Energy bounds for the spin-1 Ising–XX chain with bronze-mean bonds

An infinite chain has spins Sₙ of length 1 (ħ = 1). A bond of type A adds SᶻₙSᶻₙ₊₁ to H, and one of type B adds 0.75 (SˣₙSˣₙ₊₁ + SʸₙSʸₙ₊₁). The letters are those of the infinite word that A → AAAB, B → A generates. Bound the ground-state energy per site, e.

Bounds are rounded outwards (lower ones down, upper ones up). Gaps come from the printed bounds.

The word begins AAABAAABAAABAAAABAAABAAA. The letter counts transform by [[3, 1], [1, 0]], with leading eigenvalue (3 + √13)/2, so A and B have frequencies (1 + √13)/6 and (5 − √13)/6. Counting longer words in the substituted ones gives theirs likewise. Share each term equally among the windows of three spins that hold it. H is the sum of the windows' operators, so e is at least the mean of their lowest levels.

bonds | frequency | operator | lowest level
AA | (−2 + √13)/3 | 0.5 Sᶻ₁Sᶻ₂ + 0.5 Sᶻ₂Sᶻ₃ | −1
AB | (5 − √13)/6 | 0.5 Sᶻ₁Sᶻ₂ + 0.375 (Sˣ₂Sˣ₃ + Sʸ₂Sʸ₃) | −√34/8 ≈ −0.7289
BA | (5 − √13)/6 | 0.375 (Sˣ₁Sˣ₂ + Sʸ₁Sʸ₂) + 0.5 Sᶻ₂Sᶻ₃ | −√34/8 ≈ −0.7289

So e ≥ −0.8740.

On four spins equal shares give −0.8590. Shares may depend on the word, if they still add up along the chain. These optimized and rounded ones do better:

bonds | frequency | operator | lowest level
AAA | (−3 + √13)/2 | Sᶻ₂Sᶻ₃ | −1
AAB | (5 − √13)/6 | 0.75 Sᶻ₂Sᶻ₃ + 0.25 (Sˣ₃Sˣ₄ + Sʸ₃Sʸ₄) | −√11/4 ≈ −0.8292
ABA | (5 − √13)/6 | 0.25 Sᶻ₁Sᶻ₂ + 0.25 (Sˣ₂Sˣ₃ + Sʸ₂Sʸ₃) + 0.25 Sᶻ₃Sᶻ₄ | −√6/4 ≈ −0.6124
BAA | (5 − √13)/6 | 0.25 (Sˣ₁Sˣ₂ + Sʸ₁Sʸ₂) + 0.75 Sᶻ₂Sᶻ₃ | −√11/4 ≈ −0.8292

So e ≥ −0.8306.

On five spins equal shares give −0.8515. These optimized and rounded ones do better:

bonds | frequency | operator | lowest level
AAAA | (−7 + 2√13)/3 | 0.5 Sᶻ₂Sᶻ₃ + 0.5 Sᶻ₃Sᶻ₄ | −1
AAAB | (5 − √13)/6 | 0.3 Sᶻ₂Sᶻ₃ + 0.5 Sᶻ₃Sᶻ₄ + 0.15 (Sˣ₄Sˣ₅ + Sʸ₄Sʸ₅) | −(6 + √118)/20 ≈ −0.8431
AABA | (5 − √13)/6 | 0.2 Sᶻ₁Sᶻ₂ + 0.2 Sᶻ₂Sᶻ₃ + 0.2 (Sˣ₃Sˣ₄ + Sʸ₃Sʸ₄) + 0.3 Sᶻ₄Sᶻ₅ | −(2 + √33)/10 ≈ −0.7745
ABAA | (5 − √13)/6 | 0.3 Sᶻ₁Sᶻ₂ + 0.2 (Sˣ₂Sˣ₃ + Sʸ₂Sʸ₃) + 0.2 Sᶻ₃Sᶻ₄ + 0.2 Sᶻ₄Sᶻ₅ | −(2 + √33)/10 ≈ −0.7745
BAAA | (5 − √13)/6 | 0.2 (Sˣ₁Sˣ₂ + Sʸ₁Sʸ₂) + 0.5 Sᶻ₂Sᶻ₃ + 0.3 Sᶻ₃Sᶻ₄ | −(3 + √33)/10 ≈ −0.8745

So e ≥ −0.8296.

From above, cut the chain into blocks in symmetrized ground states, so that cut bonds average to zero. For example, open blocks have ground energies −1.000 for A, −1.061 for B, −3.000 for AAA, −2.458 for AAB and −2.264 for ABA. Optimized cuts give e ≤ −0.507 for blocks of up to 2 spins, −0.701 for 4, −0.767 for 6, −0.786 for 8 and −0.798 for 10. With up to six, the main blocks are AAA (65% of the spins) and AAAA (35%). After 6 substitutions A and B become blocks of 1549 and 469 spins that tile the chain with the frequencies of A and B. On them, matrix-product states of bond dimension 16 have energies of at most −1283.17 and −388.49, so the mean energy over the mean length gives e ≤ −0.82838.

In the optimized lower bounds below, each window may pass to the next any operator on their common spins, which can beat the shares printed above. A gap is the distance to −0.82838, as a fraction of |e| ≈ 0.82838.

spins | words | equal shares | gap | optimized | gap | time
3 | 3 | −0.8740 | 5.5% | −0.849 | 2.5% | 0.2 s
4 | 4 | −0.8590 | 3.7% | −0.82892 | 0.065% | 0.5 s
5 | 5 | −0.8515 | 2.8% | −0.82892 | 0.065% | 4 s

Hence −0.82892 ≤ e ≤ −0.82838. The lower bound comes from the optimized windows of four spins in this table, by a separate certificate that is not printed.